Is there a gap in a qubit chain with the moves 010 ↔ 101 and 011 ↔ 110?

Each site of an infinite chain has the states |0⟩, |1⟩, and H = Σhᵢ, where hᵢ acts on 3 consecutive sites as P₁ + P₂ + P₃, with orthogonal projectors on
P₁: 2|010⟩ − 3|101⟩
P₂: 2|011⟩ − 3|110⟩
P₃: |111⟩
Bound Δ, the infimum of the positive spectrum over all finite defects and domain walls between zero-energy states.

All bounds are rounded outwards (lower ones down, upper ones up). The percentage width comes from the printed bounds, as does the percentage after “at least”, which is rounded down.

Up to period 3, the repeating pattern on which no term acts is 0.

Upper bounds. H maps a finite defect in such patterns only to other shapes and positions of it, and any positive level among these is at least Δ (z is the Bloch phase per step, tried at ±1). A search of hundreds of defects for low levels gave these examples:
- …000 11 000… only hops, in steps of 1. On it 13H = 13 − 6z − 6z⁻¹. At z = 1 this is 1/13.
- …000 1 000… reaches more than 1000 shapes. Keeping 3, 10, 40, 200, 1000 of them, always adding the narrowest neighbour (widths up to 4, 6, 7, 10, 12), and minimizing ⟨H²⟩/⟨H⟩, which ignores zero modes, gives Δ ≤ 0.396, 0.108, 0.0806, 0.0747, 0.0741, the last at z = 1.

On 4 sites, h₁+h₂ splits the strings on which it acts into connected classes:
0010 0101 1011 1110: [[4,−6,0,0], [−6,13,−6,0], [0,−6,13,−6], [0,0,−6,22]]/13, characteristic polynomial 2197x⁴ − 8788x³ + 10725x² − 3874x + 64, eigenvalues 0.0173, 0.609, 1.39, 1.98
0011 0110 1100: [[4,−6,0], [−6,13,−6], [0,−6,9]]/13, eigenvalues 0, 7/13, 19/13
0100 0111 1010 1101: [[4,0,−6,0], [0,17,0,−6], [−6,0,13,−6], [0,−6,−6,18]]/13, characteristic polynomial 2197x⁴ − 8788x³ + 10985x² − 4394x + 144, eigenvalues 0.0359, 0.734, 1.27, 1.96
1111: 2

On 5 sites, h₁+h₂+h₃ has these classes:
the 9 strings connected to 00010: eigenvalues 0.0284, 0.0451, 0.662, 0.932, …
00011 00110 01100 11000: [[4,−6,0,0], [−6,13,−6,0], [0,−6,13,−6], [0,0,−6,9]]/13, characteristic polynomial x(x − 1)(169x² − 338x + 97), eigenvalues 0, (13 − 6√2)/13, 1, (13 + 6√2)/13
00100 00111 01010 01101 10011 10110 11001 11100: [[4,0,−6,0,0,0,0,0], [0,17,0,−6,0,0,0,0], [−6,0,17,−6,0,−6,0,0], [0,−6,−6,22,0,0,−6,0], [0,0,0,0,4,−6,0,0], [0,0,−6,0,−6,22,0,−6], [0,0,0,−6,0,0,9,0], [0,0,0,0,0,−6,0,22]]/13, eigenvalues 0.0392, 0.179, 0.454, 1, …
01001 01111 10010 10101 11011 11110: [[4,0,0,−6,0,0], [0,30,0,0,−6,0], [0,0,4,−6,0,0], [−6,0,−6,22,−6,0], [0,−6,0,−6,22,−6], [0,0,0,0,−6,35]]/13, eigenvalues 0.0277, 4/13, 1.16, 2.07, …
11111: 3

Lower bounds. Let εₘ be the least nonzero level of m consecutive terms with open ends. Terms more than 2 apart commute, so their products are ≥ 0, and ‖h‖ ≤ 1. Squaring the block and adding its translates, as Knabe did, then gives Δ ≥ (mεₘ − 2²)/(m − 2), which no length below makes positive. More flexibly, a semidefinite program makes Σᵢⱼhᵢhⱼ/(m − |i − j|) − γΣhᵢ/m + Y⊗1 − 1⊗Y ≥ 0 on the block, where Y acts on the excited states of m − 1 terms, within each class of strings that they connect. Over all translates Y cancels and only distant products are missing, so H² ≥ γH and Δ ≥ γ.
m | largest matrix | εₘ ≥ | in the class of | unknowns in Y | γ | seconds
3 | 9 | 0.0277 | 01001 | 24 | fails (≈ −0.53) | 0.03
4 | 20 | 0.0249 | 000010 | 109 | fails (≈ −0.095) | 0.04
5 | 41 | 0.0113 | 0000100 | 536 | 0.0434 | 0.2
6 | 84 | 0.00476 | 00000010 | 2363 | 0.0658 | 4
7 | 169 | 0.00204 | 000000100 | – | not run | 0.04

What mattered at m = 5. Each version of that inequality is limited by a worst block state (uncertified), whose products at distance 0, 1, … add up to about the best γ, in units of its energy. With Y = 0 it has 31, 11, 46, 10, 2% of its energy on successive terms, whereas Y forces equal shares.
version | % of its energy in the leading parts of h | products by distance | γ
Y = 0 | P₂: 64, P₁: 30, P₃: 6 | 1.000, −0.566, −0.856, 0.001, 0.0001 | none
no products beyond distance 2 | P₁: 61, P₂: 31, P₃: 8 | 1.000, −0.723, −0.524 | none
full | P₁: 69, P₂: 20, P₃: 11 | 1.0000, −0.8592, −0.1660, 0.0558, 0.0129 | 0.0434

So 0.0658 ≤ Δ ≤ 0.0741, a width of 11% of the upper bound. The level ε₇ ≤ 0.00205, with 19, 18, 41, 15, 5, 2, <1% of its energy on successive terms, lies at least 96% below Δ: the ends put it inside the bulk gap.